Quantum energy of scalar vibrations on the quartz net with two types of bond at T = 1/4

The infinite quartz net has sites A, B and C in each cell (r₁,r₂,r₃). With a bare letter meaning cell 0, the bonds of type 1 are the translates of A–B, A–B(−1,0,0), A–C(−1,0,−1), A–C(0,−1,−1) and B–C; those of type 2 are the translates of B–C(0,−1,0). Each site has one displacement u, with mass 4 on A and 1 on B, C and a pinning energy (1/2)u². Bonds have energy ½κ(u − u′)², with κ = 2 on type 1 and 1 on type 2. With ħ and Boltzmann's constant 1, bound W, the excess of the quantum over the classical mean energy per mode.

Bounds are rounded outwards (lower ones down, upper ones up), and the gaps between them come from the printed numbers.

W is the mean of g = T(y coth y − 1), y = 2√x, over the eigenvalues x = ω² of D, the matrix of force constants with each row divided by the mass of its site. As a sum of 2Tx/(x + ν²) over Matsubara frequencies ν, g(x) has derivatives of alternating sign. The absolute entries of D map the site weights (1, 4, 4) to (41/4, 48, 48), at most 12 times as much, so x ≤ 12, and pinning gives x ≥ 1/4.

Site A has four springs of 2 to mass 1, so Dᵢᵢ = 9/4 and (D²)ᵢᵢ = (9/4)² + 4×1 = 145/16.
Each of the two sites B and C has two springs of 2 to mass 4, one spring of 2 to mass 1 and one spring of 1 to mass 1, so Dᵢᵢ = 8 and (D²)ᵢᵢ = 8² + 2×1 + 4 + 1 = 71.

For k = 0, 1, …, the moments mₖ = ⟨xᵏ⟩ begin 1, 73/12, 2417/48, 89497/192, 1163659/256, 46845091/1024. The means of (12 − x)xᵏ begin 71/12, 1087/48, 26519/192, 268293/256, 9010541/1024. Those of (x − 1/4)xᵏ begin 35/6, 293/6, 10885/24, 425185/96, 5710179/128, 704826481/1536, and with both factors 127/6, 3179/24, 97295/96, 1092781/128.

A Gauss, Radau or Lobatto rule replaces the spectrum by a few weighted nodes with the same moments up to order K, fixing none, one or both ends of x's range as nodes. The others are the roots of a polynomial that is orthogonal under the weight which vanishes at those ends. The rule integrates a Hermite interpolant of g, whose remainder has one sign, so rules with a node at 1/4 give lower bounds and the others upper bounds.
K = 1: Lobatto gives (71/141) g(1/4) + (70/141) g(12) ≈ 0.039 + 0.736, so W ≥ 0.775.
   Gauss gives g(73/12), so W ≤ 0.984.
K = 2: Radau gives (961/3411) g(1/4) + 0.71826 g(293/35) ≈ 0.0220 + 0.8595, so W ≥ 0.881.
   Radau gives 0.7240 g(1087/284) + 0.2760 g(12) ≈ 0.528 + 0.409, so W ≤ 0.937.
K = 3: Lobatto gives 0.2037 g(1/4) + 0.61356 g(3179/508) + 0.1827 g(12) ≈ 0.0159 + 0.6141 + 0.2708, so W ≥ 0.900.
   Gauss, from the roots of 3844x² − 46025x + 86424, gives 0.4868 g(2.332) + 0.513234 g(9.64127) ≈ 0.252 + 0.669, so W ≤ 0.921.
K = 4: Radau, from the roots of 150316x² − 2124255x + 6095980, gives 0.1332 g(1/4) + 0.445616 g(4.00436) + 0.421190 g(10.1276) ≈ 0.01042 + 0.33475 + 0.56490, so W ≥ 0.9100.
   Radau, from the roots of 350640x² − 3540032x + 5363941, gives 0.4032 g(1.857) + 0.4858 g(8.239) + 0.1110 g(12) ≈ 0.1763 + 0.5758 + 0.1645, so W ≤ 0.9166.
K = 5: Lobatto, from the roots of x² − 11.89207x + 26.53765, gives 0.09304 g(1/4) + 0.38499 g(2.9766) + 0.4375 g(8.915) + 0.08444 g(12) ≈ 0.0073 + 0.2365 + 0.5438 + 0.1251, so W ≥ 0.9127.
   Gauss, from the roots of 8909588x³ − 166279245x² + 849484900x − 947875103, gives 0.33717 g(1.544) + 0.35797 g(6.474) + 0.30486 g(10.645) ≈ 0.1281 + 0.3660 + 0.4211, so W ≤ 0.9152.

Gaps are relative to the last row's midpoint, W ≈ 0.915, and some odd K are skipped.
K | W ≥ | W ≤ | gap/W
6 | 0.91456 | 0.91503 | 0.051%
7 | 0.91480 | 0.91496 | 0.017%
8 | 0.914869 | 0.914927 | 0.0063%
10 | 0.9148933 | 0.9149018 | 0.00093%
12 | 0.91489820 | 0.91489920 | 0.00011%
13 | 0.91489872 | 0.91489906 | 3.7×10⁻⁵%
These rules and 16 exact moments took 0.1 s. The Wigner–Kirkwood series begins 73/36 − 2417/540 + 89497/5670 − 166237/2700 ≈ −48.23, with growing terms. At K = 8, knowing only x ≤ 24 gives W ≤ 0.914945, and having no ceiling W ≤ 0.914958, which multiply the gap by 1.3 and 1.5. A floor of 0 in place of 1/4 gives W ≥ 0.914859, which multiplies it by 1.2.

The derivatives of √x and ln x alternate too, so the K = 13 rules put the zero-point energy per mode at 1.161577 ≤ ⟨ω⟩/2 ≤ 1.161603. Applied to T ln(2 sinh y), which includes the classical T ln(ω/T), they give the whole free energy per mode, 1.160833 ≤ f ≤ 1.160885.